Lowest level of a polyomino of 14 squares with hard, attractive and free walls

· A · · ·
B C D · ·
· E F G ·
H I J K L
M N · · ·

In the union of these 14 unit squares, a particle has the energy ∫|∇ψ|² + ∮αψ², so that ∂ψ/∂n + αψ = 0 on the boundary. Here α = 0 (free, or Neumann) along the left of HM, the top of B and the right of G; α = −1 along the top of H, the bottom of B and the right of D; and α = ∞ (hard, ψ = 0) on every other wall. Bound the lowest eigenvalue λ, in the continuum, and decide its sign. Also bound s = ∫ψ² over the walls with α = −1, for the normalized ground state.

Bounds are rounded outwards (lower ones down, upper ones up). Gaps and the bounds on s come from the printed numbers.

Along a straight run of squares, the energy per unit probability is at least the lowest level of an interval with the same length and end coefficients.

direction | runs | length | α at the ends | level ≥
along x | A | 1 | ∞, ∞ | 9.8696
along x | BCD | 3 | −1, ∞ | −0.9899
along x | EFG | 3 | 0, ∞ | 0.2741
along x | HIJKL | 5 | 0, ∞ | 0.0986
along x | MN | 2 | 0, ∞ | 0.6168
along y | ACEIN | 5 | ∞, ∞ | 0.3947
along y | B | 1 | −1, 0 | −1.4393
along y | DFJ | 3 | ∞, ∞ | 1.0966
along y | GK | 2 | ∞, ∞ | 2.4674
along y | HM | 2 | −1, ∞ | −0.9169
along y | L | 1 | ∞, ∞ | 9.8696

No square's two runs are cheaper than B's, so slicing gives λ ≥ −2.4292.

From above, try a piecewise bilinear ψ with these corner values:

 ·  0  0  ·  ·  ·
 0  0  0  0  ·  ·
 0  0  0  0  0  ·
19  0  1  0  0  0
 7  5  0  0  0  0
 0  0  0  ·  ·  ·

Summed over A to N, ∫|∇ψ|² = (0 + 0 + 0 + 0 + 4 + 4 + 0 + 1024 + 84 + 4 + 0 + 0 + 226 + 100)/6 = 241 and ∫ψ² = (0 + 0 + 0 + 0 + 4 + 4 + 0 + 2602 + 114 + 4 + 0 + 0 + 436 + 100)/36 = 272/3. The integral of ψ² is 361/3 where α = −1. So λ ≤ 181/136 ≤ 1.331.

Hersch's method gives each shared edge its own number p, and adds p∫ψ² over that edge to the energy on one side and −p∫ψ² on the other, which changes nothing in total. Each square then separates into intervals with these Robin coefficients at their ends (α at walls), and λ is at least the lowest square's level. The table gives each interval's two coefficients and its ground state, with rounded constants and coordinates measured within the square, and adds up the exact levels, each rounded down.

square | x ends: ground state | y ends: ground state | level ≥
A | (∞, ∞): sin(πx) | (−3.1, ∞): sinh(3.09(1−y)) | 9.8696 − 9.5303 = 0.3393
B | (∞, −0.4): sin(1.26x) | (−1, 0): cosh(1.20(1−y)) | 1.5987 − 1.4393 = 0.1594
C | (0.4, −0.3): sinh(0.139x + 0.36) | (−0.7, 3.1): sin(0.357(1−y) + 0.11) | −0.0194 + 0.1272 = 0.1078
D | (0.3, −1): cosh(1.13x + 0.27) | (−0.5, ∞): sin(1.17(1−y)) | −1.2750 + 1.3585 = 0.0835
E | (∞, 0.8): sin(1.96x) | (−1.9, 0.7): cosh(1.94(1−y) + 0.38) | 3.8360 − 3.7535 = 0.0825
F | (−0.8, 1.8): sinh(0.576(1−x) + 0.33) | (0, 0.5): cos(0.653y) | −0.3318 + 0.4267 = 0.0949
G | (−1.8, 0): cosh(1.88(1−x)) | (0.7, ∞): sin(1.92(1−y)) | −3.5531 + 3.6877 = 0.1346
H | (0, 1.5): cos(0.988x) | (1.1, −1): sinh(0.985y + 1.4) | 0.9766 − 0.9696 = 0.0070
I | (−1.5, 1.5): exp(−1.5x) | (1.3, 1.9): cos(1.57y − 0.69) | −2.2500 + 2.4684 = 0.2184
J | (−1.5, 1.1): cosh(1.52(1−x) + 0.91) | (∞, 0): sin(πy/2) | −2.3201 + 2.4674 = 0.1473
K | (−1.1, 3.1): sinh(0.930(1−x) + 0.31) | (∞, −0.7): sin(0.921y) | −0.8645 + 0.8478 = −0.0167
L | (−3.1, ∞): sinh(3.09(1−x)) | (∞, ∞): sin(πy) | −9.5303 + 9.8696 = 0.3393
M | (0, 0.6): cos(0.705x) | (∞, −1.1): sinh(0.553y) | 0.4971 − 0.3061 = 0.1910
N | (−0.6, ∞): sin(1.05(1−x)) | (∞, −1.3): sinh(0.978y) | 1.1083 − 0.9559 = 0.1524

Hence λ ≥ −0.0167, set by K. Subdividing tightens this. Each row below uses the optimal p on its grid for the lower bound, and Rayleigh–Ritz with piecewise biquadratic functions for the upper one. The best trial state's kinetic energy is 2.16. Graded parts grow as 1:3:5:… from both ends.

parts per side | numbers p | functions | lower | upper | gap/kinetic energy | time
1 | 17 | 44 | 0.0469 | 0.6607 | 28% | 9 ms
2 equal | 90 | 204 | 0.1466 | 0.5574 | 19% | 20 ms
4 graded | 404 | 860 | 0.2751 | 0.4651 | 8.8% | 50 ms
8 graded | 1704 | 3516 | 0.3459 | 0.4292 | 3.9% | 0.2 s
16 graded | 6992 | 14204 | 0.3800 | 0.4152 | 1.6% | 0.9 s

The attraction is too weak to pull λ below zero, which row 1 above is the first to prove.

If α = −1 is changed to β, the old ground state shows that the new level is at most 0.4152 + (β + 1)s.

β | lower | upper | hence
−1.5 | −0.734 | −0.677 | s ≤ 2.30
−1.1 | 0.184 | 0.237 | s ≤ 2.32
−0.9 | 0.537 | 0.587 | s ≥ 1.21
−0.5 | 1.067 | 1.111 | s ≥ 1.30

The best biquadratic trial state has s = 1.75, with 100.0% along the top of H, <0.1% along the right of D and <0.1% along the bottom of B.